Whole electrons as constraints: ClCO⁺ as the C–O bond stretches, (6e, 6o)

The model geometry is linear, with these bond lengths in Å: C–O 1.12; C–Cl 1.56. From there C–O is set to r = 1.12, 1.6, 1.9 and 2.2 Å, the pieces moving rigidly. At each point H is the Coulomb Hamiltonian of 6 electrons in the 6 active orbitals of a ¹A₁ CASSCF/def2-SVP solution, with 12 inner orbitals (8 a₁, 2 b₁, 2 b₂) kept full. This finite model is defined by its integrals in double precision, and its lower bounds say nothing about the continuum.

The active orbitals are rotated to diagonalize their Löwdin population on one side of the bond, A (O), assigned to A if that exceeds ½, and made natural within each side. At 2.2 Å, A has orbitals 1, 2 and 3 of these (C2v labels):
1 (b₁): O 2pπ
2 (b₂): O 2pπ
3 (a₁): O 2pσ
4 (a₁): σ on C; C 2s 51%, C 2p 43%
5 (b₂): π*(C–Cl); C 2p 85%, Cl 3p 14%
6 (b₁): π*(C–Cl); C 2p 85%, Cl 3p 14%

E(r) is H's lowest singlet eigenvalue, in millihartree (mEh) from −571.774 hartree, and the stretching energy is E(2.2 Å) − E(1.12 Å). Do the density-matrix lower bounds share out fractions of an electron, and what does it buy to forbid that?

Energy bounds are rounded outwards (lower ones down, upper ones up). The gaps and percentages that follow come from the printed numbers.

⟨H⟩ is linear in the one- and two-electron density matrices (the moments), so its minimum under conditions that every state obeys is a lower bound, here certified in interval arithmetic. The minimizing moments are called the optimum. With annihilators a, occupations n = a†a and their total N, ⟨B†B⟩ ≥ 0 for any linear combination B of monomials aa (D), a†a† (Q) or a†a (G). For aaa (T1) or a†aa (T2), the three-electron terms cancel in ⟨B†B + BB†⟩ ≥ 0. The moments are spin-invariant, and obey the sum rules ⟨X(N − 6)⟩ = ⟨XS_z⟩ = 0 for X = 1 or a†a.

A count K, meaning a sum of occupations with integer coefficients, has integer eigenvalues, so ⟨(K − j)(K − j − 1)⟩ ≥ 0 for every whole j. This cut is linear in the moments. It says that if ⟨K⟩ has the fractional part f, then K's variance is at least f(1 − f), where G only asks for 0.

Full CI gives a numerically exact trial state Ψ, and a stretching energy of 380.218 mEh. Each lower bound below is followed by its gap to the trial energy, as a share of that. N_A counts the active electrons on A, and is listed by its mean and variance (rounded and uncertified). A ! marks a variance that no state could have.
r | E ≤ | N_A in Ψ | E ≥ by DQG | its N_A | E ≥ by DQG+T1+T2 | its N_A
1.12 Å | −0.168 | 3.735, 0.795 | −4.35 (1.1%) | 3.732, 0.773 | −0.887 (0.19%) | 3.734, 0.789
1.6 Å | 202.60 | 3.876, 0.506 | 186.97 (4.1%) | 3.857, 0.445 | 198.82 (0.99%) | 3.870, 0.485
1.9 Å | 316.81 | 3.872, 0.353 | 291.1 (6.8%) | 3.828, 0.270 | 307.41 (2.5%) | 3.842, 0.311
2.2 Å | 380.05 | 3.915, 0.179 | 349.9 (7.9%) | 3.811, 0.132 ! | 366.76 (3.5%) | 3.817, 0.147 !
So at 2.2 Å, DQG and DQG+T1+T2 share the charge between the sides as no state or mixture of states could.

At 2.2 Å, Ψ has the leading weights |211110⟩ 0.315, |121101⟩ 0.315, |220200⟩ 0.147, |210210⟩ 0.047 (digits are occupations), and the mean occupations 1.55, 1.55, 0.81, 1.23, 0.43, 0.43. The DQG optimum has 1.48, 1.48, 0.85, 1.23, 0.48, 0.48. A search over coefficients 0 and ±1 now adds, one at a time, cuts that are violated by over 0.001 (n with no arrow counts both spins). Each line describes the optimum under the cuts above it, only the first few are shown, and a sum marked ≈ was taken before rounding. From DQG, each line's cut is the best of up to six tried, except an opening one for N_A.

From DQG, where E ≥ 349.9:
K = N_A = n₁ + n₂ + n₃ has the mean 1.481 + 1.481 + 0.848 ≈ 3.811 and, from its terms' variances and covariances, the variance 0.293 + 0.293 + 0.258 + 2(−0.167 − 0.095 − 0.095) ≈ 0.132, below 0.811×0.189 = 0.153 (in Ψ, 3.915 and 0.179). Imposing ⟨(K − 3)(K − 4)⟩ ≥ 0 gives E ≥ 350.1, with 0.7% of the gap closed.
K = n₃ + n₄ has the mean 2.079 and the variance 0.002, below 0.079×0.921 = 0.073 (in Ψ, 2.038 and 0.125). Imposing ⟨(K − 2)(K − 3)⟩ ≥ 0 gives E ≥ 350.6, with 2.3% of the gap closed so far.

From DQG+T1+T2, where E ≥ 366.76:
K = N_A = n₁ + n₂ + n₃ has the mean 3.8169 and the variance 0.1472, below 0.8169×0.1831 = 0.1496 (in Ψ, 3.9155 and 0.1787). Imposing ⟨(K − 3)(K − 4)⟩ ≥ 0 gains next to nothing.

The lower bounds after a few rounds of such cuts, with the share of each gap that the cut for N_A alone closes, and that all of them close (– if the search found none violated by over 0.001 at the start, or there was no gap):
r | DQG and cuts | N_A alone | all cuts | DQG+T1+T2 and cuts | N_A alone | all cuts
1.12 Å | −4.35 (1.1%) | – | – | −0.887 (0.19%) | – | –
1.6 Å | 186.97 (4.1%) | – | – | 198.82 (0.99%) | – | –
1.9 Å | 291.1 (6.8%) | – | 0% | 307.41 (2.5%) | – | –
2.2 Å | 350.6 (7.7%) | 0.7% (E ≥ 350.1) | 2.3% | 366.77 (3.5%) | 0.1% (E ≥ 366.77) | 0.1%

At 2.2 Å, DQG with cuts (1.3 s, the whole search included) is still looser than DQG+T1+T2 without (0.6 s). In this orbital space the stretching energy is at least 349.9 − (−0.168) = 350.068 mEh by DQG, and at least 366.77 − (−0.168) = 366.938 by DQG+T1+T2 and cuts.